Magnetization steps of spins 1 on a 2×5 grid

All 10 sites have spin s = 1. H = Σ J Sᵢ·Sⱼ over 13 bonds:
J = 3 on 1–2, 1–6, 2–3, 3–4, 3–8, 4–5, 5–10, 6–7, 7–8, 8–9, 9–10
J = 1 on 2–7, 4–9
Bound the lowest energy E(S) of each total spin. With M the total Sᶻ, which M are provably the ground state's in H − hM?

Bounds on E(S) are rounded outwards (lower ones down, upper ones up), and the largest ε is rounded up. Gaps, steps and percentages come from the printed numbers.

The polarized state has E(10) = 11×3 + 2×1 = 35. A magnon Σ uᵢS⁻ᵢ lowers this by ε if εuᵢ = Σⱼ J sⱼ(uᵢ − uⱼ). Here Σⱼ J sⱼ is 6 on {1,5,6,10}, 7 on {2,4,7,9} and 9 on {3,8}, which leads to ε(ε² − 9ε + 9)(ε² − 15ε + 45)(ε² − 17ε + 63)(ε³ − 29ε² + 249ε − 594) = 0. The largest ε is the top root of ε³ − 29ε² + 249ε − 594, just under 15.1591. With each spin split into 2s spins 1/2, magnons are bosons whose hard cores and SᶻSᶻ repulsion (J > 0) only raise the energy, so E(10 − k) ≥ 35 − 15.1591k, and ε is the saturation field.

For S = 3, split H − 5M into solvable pieces, whose minima add up to a lower bound. S(A) sums the spins on the sites A, and a ⊗ b → c gives the sizes of two spins and of their sum. M′ is a piece's own M:
  2 S₁·S₂ − 2M′ is least at 1 ⊗ 1 → 0: 2×(−2) − 2×0 = −4; likewise S₄·S₅, S₆·S₇ and S₉·S₁₀
  2 S₁·S₆ − 2M′ is least at 1 ⊗ 1 → 0: 2×(−2) − 2×0 = −4; likewise S₅·S₁₀
  2 S₂·S₃ − 2M′ is least at 1 ⊗ 1 → 0: 2×(−2) − 2×0 = −4; likewise S₃·S₄, S₇·S₈ and S₈·S₉
  S₃·S₈ − M′ is least at 1 ⊗ 1 → 0: −2 − 1×0 = −2
  S₃·S(2,4,8) is least at 1 ⊗ 3 → 2: −4; likewise S₈·S(3,7,9)
  S(1,7)·S(2,6) − M′ is least at 2 ⊗ 2 → 0: −6 − 1×0 = −6; likewise S(4,10)·S(5,9)
Bonds in several pieces get their full J: 2 + 1 = 3 on 1–2, 1–6, 2–3; 3×1 = 3 on 3–8 (and bonds equivalent by symmetry). The pieces' fields total 2×2 + 1 = 5 on every site. The sum is −4×4 − 2×4 − 4×4 − 2 − 2×4 − 2×6 = −62, so at M = S, E(S) ≥ −62 + 5S.

A moment bound minimizes ⟨H⟩ requiring only ⟨O†O⟩ ≥ 0 for spin polynomials O of a given degree (at degree 3, scalars and vectors on connected sites), and that S² acts as S(S+1) in the moments used. From degree 2 it also uses two facts about a sector's lowest state: ⟨[H, Sᵢ·Sⱼ×Sₖ]⟩ = 0, and ⟨[O, [H, O]]⟩ ≥ 0 for O = Σ c Sᵢ·Sⱼ. At S = 3 the sizes are 15 (<0.1 s), 300 (0.3 s) and 1052 (1 s) moments. Certified bounds on E(S), with the pieces retuned for each S:
S | multiplets | magnons ≥ | pieces ≥ | degree 1 ≥ | degree 2 ≥ | degree 3 ≥ | trial ≤
9 | 9 | 19.840 | 19.000 | −8.535 | 19.467 | 19.840 | 19.841
8 | 45 | 4.681 | 4.000 | −20.918 | 5.997 | 6.716 | 6.808
7 | 155 | −10.478 | −9.000 | −31.879 | −5.802 | −4.978 | −4.784
6 | 405 | −25.637 | −21.000 | −41.441 | −16.086 | −15.297 | −15.058
5 | 837 | −40.796 | −33.000 | −49.618 | −24.914 | −24.198 | −23.910
4 | 1398 | −55.955 | −40.667 | −56.422 | −32.306 | −31.685 | −31.392
3 | 1890 | −71.114 | −47.000 | −61.857 | −38.258 | −37.743 | −37.465
2 | 2025 | −86.273 | −50.000 | −65.931 | −42.743 | −42.340 | −42.106
1 | 1585 | −101.432 | −50.000 | −68.644 | −45.709 | −45.427 | −45.277
0 | 603 | −116.591 | −50.000 | −70.001 | −47.145 | −46.937 | −46.907

Relative to the spectrum's width, about 35 + 46.907 = 81.907, the worst gaps to the trial energies are 85% for magnons (at S = 0), 12% for pieces (at S = 3), 35% for degree 1 (at S = 9), 1.3% for degree 2 (at S = 6) and 0.36% for degree 3 (at S = 4).

M = S is lowest wherever its trial energy − hS is below the lower bound − hS′ of every other spin S′. That proves these steps below saturation:
  M = 0 between h = 0 and −45.427 + 46.907 = 1.48
  M = 1 between h = −45.277 + 46.937 = 1.66 and −42.34 + 45.277 = 2.937
  M = 2 between h = −42.106 + 45.427 = 3.321 and −37.743 + 42.106 = 4.363
  M = 3 between h = −37.465 + 42.34 = 4.875 and −31.685 + 37.465 = 5.78
  M = 4 between h = −31.392 + 37.743 = 6.351 and −24.198 + 31.392 = 7.194
  M = 5 between h = −23.91 + 31.685 = 7.775 and −15.297 + 23.91 = 8.613
  M = 6 between h = −15.058 + 24.198 = 9.14 and −4.978 + 15.058 = 10.08
  M = 7 between h = −4.784 + 15.297 = 10.513 and 6.716 + 4.784 = 11.5
  M = 8 between h = 6.808 + 4.978 = 11.786 and 19.84 − 6.808 = 13.032
  M = 9 between h = 19.841 − 6.716 = 13.125 and 35 − 19.841 = 15.159
The widest of these, at 9/10 of the full M, spans 13% of the saturation field. The graph is bipartite, so Lieb–Mattis gives S = 0 at h = 0 without any numerics.